Rydberg blockade on a king's graph with vacancies (24 atoms), at detuning Δ = 1

24 atoms sit on a square grid of spacing 1 (dots are empty):
  .  1  2  3  4  5
  6  7  8  9 10 11
 12 13 14 15 16  .
 17 18 19 20  .  .
 21  .  . 22 23 24
A radius of 1.6 blockades 62 pairs. No such pair may be doubly excited. In units of half the Rabi frequency, H = −Σ σˣᵢ − Δk on the allowed configurations, where k counts excited atoms and Δ = 1. Bound the lowest energy E₀.

Bounds, including those on Hψ/ψ, ⟨k⟩ and the cliques' levels, are rounded outwards (lower ones down, upper ones up). Widths come from the printed bounds.

Keeping the blockade only inside the cliques {1,6,7}, {2,3,8,9}, {4,5,10,11}, {12,13,17,18}, {14,15,19,20}, {16}, {21}, {22}, {23,24} enlarges the space, which can only lower the energy. Each clique is then a superatom whose drive grows as √size, with lowest level −(1 + √(1 + 4×4))/2 > −2.562, −(1 + √(1 + 4×3))/2 > −2.303, −(1 + √(1 + 4×2))/2 = −2 and −(1 + √(1 + 4×1))/2 > −1.619, so E₀ ≥ −4×2.562 − 2.303 − 2 − 3×1.619 = −19.408.

Off-diagonal elements are ≤ 0, so E₀ ≥ min Hψ/ψ for any ψ > 0 (Barta). The N(k) configurations with k excitations leave at most F(k) atoms free to be excited. Take ψ = 0.81ᵏ. Then Hψ/ψ (last column) is lowest for an excited set that leaves the most free:
k | N | such a set | its free atoms | F | −k/0.81 − k − 0.81F ≥
0 | 1 | {} | {1…24} | 24 | −19.44
1 | 24 | {24} | {1…22} | 22 | −20.06
2 | 214 | {21,24} | {1…16,19,20,22} | 19 | −19.86
3 | 914 | {21,22,24} | {1…16} | 16 | −19.67
4 | 2004 | {1,12,21,24} | {3,4,5,9,10,11,14,15,16,19,20,22} | 12 | −18.66
5 | 2245 | {1,12,21,22,24} | {3,4,5,9,10,11,14,15,16} | 9 | −18.47
6 | 1223 | {1,3,5,12,21,24} | {14,15,16,19,20,22} | 6 | −18.27
7 | 291 | {1,3,5,12,14,16,21} | {22,23,24} | 3 | −18.08
8 | 28 | {1,3,5,12,14,16,21,22} | {24} | 1 | −18.69
9 | 1 | {1,3,5,12,14,16,21,22,24} | {} | 0 | −20.12
So this ψ gives E₀ ≥ −20.12. From above, ψ = 0.8ᵏ weights the rows by N×0.64ᵏ ≈ 1, 15.4, 87.7, 240, 336, 241, 84.0, 12.8, 0.788, 0.0180. The unrounded weights give ⟨k⟩ ≥ 3.986, so E₀ ≤ −(1 + 2/0.8)⟨k⟩ ≤ −13.95.

Now let ψ be any function of k. Barta gives E₀ ≥ −18.55 if every ratio r(k) = ψ(k+1)/ψ(k) has F(k)r(k) ≤ 18.55 − k − k/r(k−1). Rounding each down:
  r(0) = 18.55/24 → 0.772
  r(1) = (18.55 − 1 − 1/0.772)/22 → 0.738
  r(2) = (18.55 − 2 − 2/0.738)/19 → 0.728
  r(3) = (18.55 − 3 − 3/0.728)/16 → 0.714
  r(4) = (18.55 − 4 − 4/0.714)/12 → 0.745
  r(5) = (18.55 − 5 − 5/0.745)/9 → 0.759
  r(6) = (18.55 − 6 − 6/0.759)/6 → 0.774
  r(7) = (18.55 − 7 − 7/0.774)/3 → 0.835
  r(8) = (18.55 − 8 − 8/0.835)/1 → 0.969
and finally 18.55 − 9 − 9/0.969 ≈ 0.26 ≥ 0. This is a tridiagonal eigenproblem with squared off-diagonals (k+1)F(k) = 24, 44, 57, 64, 60, 54, 42, 24, 9. Rayleigh's upper bound replaces F(k) by its mean (k+1)N(k+1)/N(k), giving 24, 2²×214/24 ≈ 35.7, 3²×914/214 ≈ 38.4, 4²×2004/914 ≈ 35.1, 5²×2245/2004 ≈ 28.0, 6²×1223/2245 ≈ 19.6, 7²×291/1223 ≈ 11.7, 8²×28/291 ≈ 6.16, 9²×1/28 ≈ 2.89.

Barta's and Rayleigh's bounds, each optimized separately, with parameters counted after symmetry and widths relative to the 6.1482 that driving provably gains below −9:
  ψ(k), from the two tridiagonal eigenvalues (9 parameters): [−18.5444, −14.0411], 73%
  a factor per excited atom (24 parameters, 0.5 s): [−17.6152, −15.0707], 41%
  × a function of k (32 parameters, 0.2 s): [−16.7438, −15.0869], 27%
  × a factor per free atom (53 parameters, 3 s): [−15.5583, −15.1376], 6.8%
  eigenvector (all 6945 configurations): [−15.1483, −15.1482]

Elsewhere ψ(k) gives [−5.31, −4.67] at Δ = −4, [−14.07, −10.67] at Δ = 0, [−24.21, −19.68] at Δ = 2 and [−180.46, −180.14] at Δ = 20. For large Δ the ends approach −9Δ − 9/Δ and −9Δ − 2.89/Δ.